39 particles with the Coulomb repulsion 1/r in a periodic 2D cell

39 identical classical particles lie in a periodic cell of area 39, which is a 60° rhombus. They and their images interact by v(r) = 1/r, in a uniform neutralizing background. Enclose e₀, the least value of the energy per particle e.

Bounds, including the one on the difference from the infinite crystal, are rounded outwards (lower ones down, upper ones up) after allowing for numerical error, which can move even a round value. Gaps come from the printed bounds.

The edges are 6.711, 6.711, and the wave exp(2πik·x) with indices (n₁ n₂) has k² = q/33.775, where q = n₁² + n₂² − n₁n₂. Take Ewald's split v = s + w with s = erfc(√π r)/r, and let a hat denote the Fourier transform. Then e = b + ½ Σ s(r) + ½ Σ m ŵ(k). The first sum is over a particle's partners and images, averaged over particles, and the second over k ≠ 0, with m = |Σ exp(2πik·x)|²/1521. The constant is b = [−ŝ(0) − w(0)]/2 = −2. Both sums are nonnegative, so e₀ ≥ −2.0001.

A Bravais lattice fits if its reciprocal basis has integer indices with determinant ±39. The best found are:
basis | q | first three r (partners) | ½ Σ s | ½ Σ m ŵ | e, at most
(2 −5) (7 2) | 39, 39 | 1.075 (6), 1.861 (6), 2.149 (6) | 0.0197421053 | 0.0197421053 | −1.960515789
(1 6) (7 3) | 31, 37 | 0.958 (2), 1.047 (2), 1.366 (2) | 0.0260 | 0.0260 | −1.9480
(3 6) (8 3) | 27, 49 | 0.894 (2), 1.204 (4), 1.746 (4) | 0.032205 | 0.032205 | −1.9355
(6 3) (1 7) | 27, 43 | 0.894 (2), 1.128 (2), 1.344 (2) | 0.0328 | 0.0328 | −1.9344
None of 304 numerical descents beats the first.

Following Delsarte and Yudin, move a function g(x) = Σ g_k cos(2πk·x)/39 from the first sum to the second. Both stay nonnegative if g lies below s summed over images and g_k ≥ −ŵ(k), and the bound rises by [g₀ − g(0)]/2. Linear programs find g, and Taylor bounds on boxes prove the inequality. Gaps are relative to the 0.0395 between b and the upper bound. Unused waves have g_k = 0, so their ½ Σ m ŵ is dropped, which is listed for the best trial on the same scale. The relaxed (dual) optimum can give an unused wave an impossible m ≤ −0.002, and the first with k² < 5.5 is named.
q up to | waves | lower bound | gap | dropped | violated | seconds
9 | 36 | −1.9969 | 92% | 50% | m(4 2) = −0.25 | 0.1
21 | 84 | −1.9833 | 58% | 50% | m(5 5) = −0.34 | 0.1
37 | 138 | −1.9807 | 51% | 50% | m(7 7) = −0.063 | 0.1
75 | 270 | −1.960625 | 0.28% | under 0.1% | m(10 7) = −0.097 | 0.8 (second of two passes)
112 | 420 | −1.96052099 | 0.013% | under 0.1% | – | 0.4 (second of two passes)
169 | 612 | −1.960515837 | 0.00012% | under 0.1% | – | 0.3 (second of two passes)
So −1.960515837 ≤ e₀ ≤ −1.960515789. The smallest gaps also reflect the solver's tolerance, which tightens from row to row.

Some waves of the best certificate, with m averaged over those related by symmetry (uncertified; 0 means zero within the solvers' tolerance):
indices | number | q | k | ŵ | ŵ + g_k | m, relaxed | m, trial
(1 1) | 6 | 1 | 0.172 | 3.87 | 3.92 | 0 | 0
(2 1) | 6 | 3 | 0.298 | 1.53 | 1.55 | 0 | 0
(2 2) | 6 | 4 | 0.344 | 1.13 | 1.15 | 0 | 0
(4 3) | 12 | 13 | 0.620 | 0.193 | 0.177 | 0 | 0
(4 4) | 6 | 16 | 0.688 | 0.123 | 0.102 | 0 | 0
(5 3) | 12 | 19 | 0.750 | 0.0801 | 0.0595 | 0 | 0
(5 4) | 12 | 21 | 0.789 | 0.0610 | 0.0399 | 0 | 0
(5 5) | 6 | 25 | 0.860 | 0.0361 | 0.0168 | 0 | 0
(6 3) | 6 | 27 | 0.894 | 0.0280 | 0.0112 | 0 | 0
(6 4) | 12 | 28 | 0.911 | 0.0247 | 0.00850 | 0 | 0
(6 5) | 12 | 31 | 0.958 | 0.0170 | 0.0029 | 0 | 0
(6 6) | 6 | 36 | 1.032 | 0.00935 | 2.1×10⁻⁶ | 0 | 0
(7 4) | 12 | 37 | 1.047 | 0.00831 | 1.2×10⁻⁶ | 0 | 0
(7 5) | 12 | 39 | 1.075 | 0.00658 | 0 | 0.50 | 0.50
(7 6) | 12 | 43 | 1.128 | 0.00415 | 1.4×10⁻⁶ | 0 | 0
(8 4) | 6 | 48 | 1.192 | 0.00235 | 9.0×10⁻⁶ | 0 | 0
(7 7) | 6 | 49 | 1.204 | 0.00210 | 0.00084 | 0 | 0
(8 5) | 12 | 49 | 1.204 | 0.00210 | 0.00016 | 0 | 0
(8 6) | 12 | 52 | 1.241 | 0.00151 | 0.00088 | 0 | 0
(8 7) | 12 | 57 | 1.299 | 0.000869 | 0.0016 | 0 | 0

The infinite triangular crystal has e = −1.960515789. The trial matches that, and nothing in this cell is more than 4.8×10⁻⁸ lower.